A parabolic quantum dot with Dresselhaus coupling in a magnetic field

An electron in the continuum plane has H = ½π² + 4.5r² + 1.25(σ_xπ_x − σ_yπ_y) − 0.25σ_z, with π = p + 1.25(−y, x) for a field B = 2.5, Pauli matrices σ and ħ = m = e = 1. Enclose E, the lowest level with J = L_z − σ_z/2 = 3/2.

Bounds, including intermediate ones, are rounded outwards (lower ones down, upper ones up). Relative gaps and percentages come from the printed numbers.

The Fock–Darwin frequencies are Ω = √(9 + 1.5625) = 3.25 and Ω ± B/2 = 4.5 and 2. With n₊ and n₋ circular quanta, L_z = n₊ − n₋ and the energy is 3.25 + 4.5n₊ + 2n₋ − 0.25σ_z. The coupling raises n₊ while turning ↓ to ↑, with the squared element (1.25·4.5)²(n₊ + 1)/3.25 = (2025/208)(n₊ + 1), and raises n₋ while turning ↑ to ↓, with (25/13)(n₋ + 1). The sector is a chain with energies aᵢ and bonds bᵢ from i to i + 1:
i | n₊, n₋, spin | aᵢ | bᵢ²
0 | 1, 0, ↓ | 8 | 2025/104
1 | 2, 0, ↑ | 12 | 25/13
2 | 2, 1, ↓ | 14.5 | 6075/208
3 | 3, 1, ↑ | 18.5 | 50/13
4 | 3, 2, ↓ | 21 | 2025/52
5 | 4, 2, ↑ | 25 | 75/13
6 | 4, 3, ↓ | 27.5 | 10125/208
7 | 5, 3, ↑ | 31.5 | 100/13

Read as a gauge field, the coupling costs 1.5625, and the diamagnetic inequality gives H ≥ 3 − 1.5625 − 0.25 = 1.1875. Completing a square on each mode instead leaves 3.25 + 0.25 − 225/104 for ↓ and 3.25 − 0.25 − 25/26 for ↑, so H ≥ 139/104.

Cutting the chain gives upper bounds. For lower bounds, Cauchy–Schwarz trades each bond b of the tail for shifts −w and −b²/w of its two sites. If the tail then stays above ε, there are at most as many levels below ε as negative pivots dᵢ = aᵢ − ε − bᵢ²/dᵢ₊₁.

Keep 3 sites, with w alternating between 2.3 and 0.3 from b₂ on. Site 3 becomes 18.5 − 0.3 − (6075/208)/2.3 ≥ 5.501, and site 4 becomes 21 − 2.3 − (50/13)/0.3 ≥ 5.879. Every two sites these rise by 2.3 and 0.090. At ε = 5.074:
  d₂ = 9.426 − 2.3 ≈ 7.126
  d₁ = 6.926 − (25/13)/7.126 ≈ 6.65613
  d₀ = 2.926 − (2025/104)/6.65613 ≈ 0.00070
With no negative pivots, E ≥ 5.074. The plain cut at ε = 5.095 has
  d₂ = 9.405
  d₁ = 6.905 − (25/13)/9.405 ≈ 6.70053
  d₀ = 2.905 − (2025/104)/6.70053 ≈ −0.00091
With one negative pivot, E ≤ 5.095.

Keep 6 sites, with w alternating between 0.3 and 1.9 from b₅ on. Site 6 becomes 27.5 − 1.9 − (75/13)/0.3 ≥ 6.3692307, and site 7 becomes 31.5 − 0.3 − (10125/208)/1.9 ≥ 5.5800607. Every two sites these rise by 0.090 and 1.4. At ε = 5.0753742:
  d₅ = 19.9246258 − 0.3 ≈ 19.62463
  d₄ = 15.9246258 − (2025/52)/19.62463 ≈ 13.94027
  d₃ = 13.4246258 − (50/13)/13.94027 ≈ 13.148723
  d₂ = 9.4246258 − (6075/208)/13.148723 ≈ 7.203366
  d₁ = 6.9246258 − (25/13)/7.203366 ≈ 6.65765659
  d₀ = 2.9246258 − (2025/104)/6.65765659 ≈ 0.000000058
With no negative pivots, E ≥ 5.0753742. The plain cut at ε = 5.0753754 has
  d₅ = 19.9246246
  d₄ = 15.9246246 − (2025/52)/19.924625 ≈ 13.970143
  d₃ = 13.4246246 − (50/13)/13.970143 ≈ 13.1493122
  d₂ = 9.4246246 − (6075/208)/13.1493122 ≈ 7.20346426
  d₁ = 6.9246246 − (25/13)/7.20346426 ≈ 6.657659033
  d₀ = 2.9246246 − (2025/104)/6.657659033 ≈ −0.000000069
With one negative pivot, E ≤ 5.0753754.

In exact arithmetic, with gaps relative to the oscillator energy 3.25:
sites | first w | lower | upper | relative gap | seconds
1 | 3 | 4.9 | 8.1 | 0.98 | 0.04
2 | 0.3 | 5.065 | 5.156 | 0.028 | 0.03
3 | 2.3 | 5.074 | 5.095 | 0.0065 | 0.03
4 | 0.3 | 5.07532 | 5.07589 | 1.8e-4 | 0.04
5 | 2 | 5.075373 | 5.075439 | 2.0e-5 | 0.04
6 | 0.3 | 5.0753742 | 5.0753754 | 3.7e-7 | 0.04
8 | 0.3 | 5.0753743129 | 5.0753743141 | 3.7e-10 | 0.04

The eigenstate's weights on sites 0 to 5 are about 0.6857, 0.3012, 0.0111, 0.0019, 3.7e-5 and 3.8e-6 (uncertified). They give ⟨σ_z⟩ ≈ −0.394. Second-order perturbation theory from site 0 gives 8 − (2025/104)/4 ≈ 3.132, which is below the best lower bound by 60% of 3.25.

The lowest level at six values of J:
J | without the coupling | lower | upper
3/2 | 8 | 5.07537 | 5.07538
1/2 | 3.5 | 1.72523 | 1.72524
−1/2 | 3 | 2.06027 | 2.06028
−3/2 | 5 | 3.53876 | 3.53877
−5/2 | 7 | 5.12901 | 5.12902
−7/2 | 9 | 6.77936 | 6.77937
Of these, J = 1/2 is the lowest. Any other J has n₊ ≥ 2 or n₋ ≥ 4, so its quanta carry at least 8. Completing squares with a share 0.5 of that energy absorbs the coupling, and leaves at least 3.25 + 0.5·8 + min(0.25 − (225/104)/0.5, −0.25 − (25/26)/0.5) ≥ 3.173, so J = 1/2 is the ground state.